Weighted cluster bounds for the attractive Hubbard model on the orthogonal-dimer chain at n = 7/8

Spin-½ electrons move on an infinite one-dimensional lattice with sites A, B, C and D in each cell. Each cell's bonds, with the far end's cell offset in brackets, are of three types:
  α (sides): A–B, A–C, B–D, C–D, with t = 1
  β (dimers): B–C, with t = 1.5
  γ (dimers): D–A(1), with t = 1.5
Each site has three bonds.

  H = −Σ_bonds t T_ij + Σ_sites U d_i,

with T_ij = Σ_σ (c†_iσ c_jσ + h.c.), n_i = n_i↑ + n_i↓ and d_i = n_i↑ n_i↓. Here U = −2. There are n = 7/8 electrons per site, or 7/2 per cell, and e is the ground-state energy per site. How well do clusters of 2 to 8 sites, and stars, bound e from below?

Bounds are rounded outwards (lower ones down, upper ones up), and levels are rounded down unless marked “about”. Unless stated otherwise, gaps and percentages come from the printed numbers.

Single bonds. Sharing each site's terms equally among its bonds writes H − μ Σ n_i, with μ = −3.5, as a sum of two-site operators h.
  α, 4 per cell (1 = A, 2 = B): h = −T_12 − (2/3)(d_1 + d_2) + (7/6)(n_1 + n_2). With N = 0 to 4 electrons the lowest levels are 0, 1/6, 2 − (1/3)√37 ≥ −0.0276, 11/6 and 10/3.
  β, 1 per cell (1 = B, 2 = C): h = −1.5 T_12 − (2/3)(d_1 + d_2) + (7/6)(n_1 + n_2). The levels are 0, −1/3, 2 − (1/3)√82 ≥ −1.0185, 4/3 and 10/3.
  γ, 1 per cell (1 = D, 2 = A): the same h as β.
A cell has ⟨Σ n_i⟩ = 3.5, so e ≥ [4 × (−0.0276) − 1.0185 − 1.0185 − 3.5 × 3.5]/4 ≥ −3.5994.

Stars. Give each site its own terms, with μ = −1.2, and half of each of its bonds. Its neighbours then enter through a single orbital 2, with hopping ½√(Σt²).
  A and D: Σt² = 2 × 1² + 1.5², so h = −√1.0625 T_12 − 2 d_1 + 1.2 n_1, with lowest levels 0, 0.6 − 0.05√569 ≥ −0.5927, −1.4365, 0.8 − 0.05√489 ≥ −0.3057 and 0.4 for N = 0 to 4.
  B and C: Σt² = 2 × 1² + 1.5², so h = −√1.0625 T_12 − 2 d_1 + 1.2 n_1, with lowest levels 0, 0.6 − 0.05√569 ≥ −0.5927, −1.4365, 0.8 − 0.05√489 ≥ −0.3057 and 0.4 for N = 0 to 4.
So e ≥ [2 × (−1.4365) + 2 × (−1.4365) − 1.2 × 3.5]/4 = −2.4865.

Upper bounds come from trial states. Uncorrelated sites, filled at random so as to minimize just the on-site terms, have energy −0.875. A BCS state (on-site pair amplitudes up to 0.06) gives e ≤ −2.2296. Matrix-product states of bond dimension 16, 40 and 100 give e ≤ −2.2636, −2.2707 and −2.2726. A gap is the distance from a lower bound to −2.2726, relative to the energy −0.875 + 2.2726 = 1.3976 gained over the uncorrelated sites.

Anderson's clusters. Averaging a ground state over the lattice's symmetries keeps its energy and gives equivalent terms equal means. The equivalent sites are A ~ D and B ~ C. So if a cluster operator h has the same total coefficient, for each type of term, as one cell of H − μ Σ n_i, then 4e − 3.5μ = ⟨h⟩, which is at least the lowest level λ of h over all sectors of particle number and Sᶻ. Each bound has its own best μ, and a cluster's means refer to a mixture of the lowest states of h with the right density. Several clusters (I, II, …) may share h, and then their λ add. In equal sharing, each of them counts once for every symmetric copy that it has per cell. The table gives the lower bound on e when each total is shared equally, and when the shares are optimized. Sites are named by position, so B1 is site B of cell 1.
row | sites | shape | bonds | largest sector | equal weights | optimized | gap | seconds
(a) | A0 B0 C0; B0 D0 A1 | triangle; path | 2α 1β; 1α 1γ | 9 | −2.9105 | −2.6822 | 29% | 0.1
(b) | B0 C0 D0 A1 | triangle, one dangling site | 2α 1β 1γ | 36 | −2.5762 | −2.4728 | 14% | <0.1
(c) | A0 B0 C0 D0 A1 | two triangles, one dangling site | 4α 1β 1γ | 100 | −2.4524 | −2.3869 | 8.2% | 0.2
(d) | B0 C0 D0 A1 B1 C1 | two triangles | 4α 2β 1γ | 400 | −2.3853 | −2.3853 | 8.1% | 0.1
(e) | D0 A1 B1 C1 D1 A2 | two triangles, two dangling sites | 4α 1β 2γ | 400 | −2.3840 | −2.3462 | 5.3% | 0.3
(f) | A0 B0 C0 D0 A1 B1 C1 | three triangles | 6α 2β 1γ | 1225 | −2.4512 | −2.3551 | 5.9% | 2
(g) | A0 B0 C0 D0 A1 B1 C1 D1 | four triangles | 8α 2β 1γ | 4900 | −2.4155 | −2.3206 | 3.4% | 5
With equal weights (f) and (g) each lose to some smaller cluster. Optimized, (e) with 6 sites beats every equal-weight row.

Number the sites as listed, from 1. Row (a) has bonds α 12 13, β 23 in I and α 12, γ 23 in II. Its optimized weights, at μ = 0, round to
  h on I = −2.87(T_12 + T_13)/2 − 1.5 T_23 + 0.17 d_1 − 4.17(d_2 + d_3)/2 − 1.59 n_1 − 0.11(n_2 + n_3)/2.
  h on II = −1.13 T_12 − 1.5 T_23 − 3.67 d_2 − 0.5 d_3 + 0.17 d_1 + 1.64 n_2 − 0.05 n_3 + 0.11 n_1.
With 0, 1, 2, … electrons the lowest levels are about 0.00, −3.60, −7.513, −7.37, −7.513, −7.18, −7.40 on I; 0.00, −1.23, −3.216, −3.215, −3.215, −1.65, −0.60 on II. The proved minima give e ≥ [−7.5131 − 3.2165]/4 = −2.6824. A separate certificate, not shown, has less rounded coefficients, and its own minima over all particle numbers give −2.6822.

Row (c) has bonds α 12 13 24 34, β 23, γ 45. Its optimized weights, at μ = −0.55, round to
  h = −1.2(T_12 + T_13)/2 − 2.8(T_24 + T_34)/2 − 1.5 T_23 − 1.5 T_45 + 0.13 d_1 − 3.41 d_4 − 0.72 d_5 − 4(d_2 + d_3)/2 − 0.44 n_1 + 1.22 n_4 + 0.32 n_5 + 1.1(n_2 + n_3)/2.
The levels are about 0.00, −2.58, −5.91, −6.67, −7.621, −7.624, −7.624, −6.36, −6.15, −4.45, −3.60. The proved minimum gives e ≥ [−7.6245 − 0.55 × 3.5]/4 ≥ −2.3874. A separate certificate with less rounded coefficients gives −2.3869.

Row (e) has bonds α 23 24 35 45, β 34, γ 12 56. Its optimized weights, at μ = −1.03, round to
  h = −4(T_23 + T_24 + T_35 + T_45)/4 − 1.5 T_34 − 1.5(T_12 + T_56)/2 + 0.05(d_1 + d_6)/2 − 4.05(d_2 + d_5)/2 − 4(d_3 + d_4)/2 + 0.34(n_1 + n_6)/2 + 1.72(n_2 + n_5)/2 + 2.06(n_3 + n_4)/2.
The levels are about 0.00, −2.00, −4.62, −5.06, −5.785, −5.773, −5.778, −5.04, −4.42, −3.02, −2.13, −0.63, 0.24. The proved minimum gives e ≥ [−5.7849 − 1.03 × 3.5]/4 ≥ −2.3475. A separate certificate with less rounded coefficients gives −2.3462.

Row (g) has bonds α 12 13 24 34 56 57 68 78, β 23 67, γ 45. In its certificate, at μ = −0.79, h is the sum over rows of the coefficient times the average of the operators.
operators | equal share | mean at equal shares (uncertified) | optimized coefficient, rounded
T_ij on α bonds, total −4:
  T_12, T_13, T_68, T_78 | 1/2 | 0.90 | −0.93
  T_24, T_34, T_56, T_57 | 1/2 | 0.45 | −3.07
d_i on A and D, total −4:
  d_1, d_8 | 1/2 | 0.34 | 0.01
  d_4, d_5 | 1/2 | 0.30 | −4.01
n_i on A and D, total 1.58:
  n_1, n_8 | 1/2 | 0.92 | −0.13
  n_4, n_5 | 1/2 | 1.04 | 1.71
The terms that leave no choice add −1.5(T_23 + T_67)/2 − 1.5 T_45 − 4(d_2 + d_3 + d_6 + d_7)/4 + 1.58(n_2 + n_3 + n_6 + n_7)/4.
The levels are about 0.00, −1.63, −3.75, −4.74, −5.96, −6.20, −6.520, −6.518, −6.514, −6.31, −6.16, −5.42, −5.24, −4.49, −4.30, −2.58, −1.68. The proved minimum gives e ≥ [−6.5203 − 0.79 × 3.5]/4 ≥ −2.3214. A separate certificate with less rounded coefficients gives −2.3206. Equal weights let ⟨T_12⟩ exceed ⟨T_24⟩ by 0.45, and the optimum brings both to about 0.78.

Reweighting (g) gains 0.0949, or 66% of its gap at equal weights. By the unrounded bounds of separate runs, reweighting only T_ij gives 55% of that gain, only n_i gives 4% and only d_i gives 1%. Reweighting all but T_ij gives 26%, all but n_i gives 61% and all but d_i gives 55%.

The gap 0.0480 of (g) splits among the terms of H by the difference of their uncertified means:
term | coefficient per site | mean in the bound | in the best trial state | part of the gap
T_ij on α bonds | −1 | 0.7753 | 0.7334 | 0.0419
T_ij on β bonds | −0.375 | 1.4103 | 1.4250 | −0.0055
T_ij on γ bonds | −0.375 | 1.4206 | 1.3884 | 0.0121
d_i on A and D | −1 | 0.3117 | 0.3077 | 0.0040
d_i on B and C | −1 | 0.1720 | 0.1765 | −0.0045

Result: −2.3206 ≤ e ≤ −2.2726, a gap of 3.4%. The lower bound comes from the separate certificate for row (g). The best mean-field energy found, −2.2296, is too high by 0.0430 to 0.0910.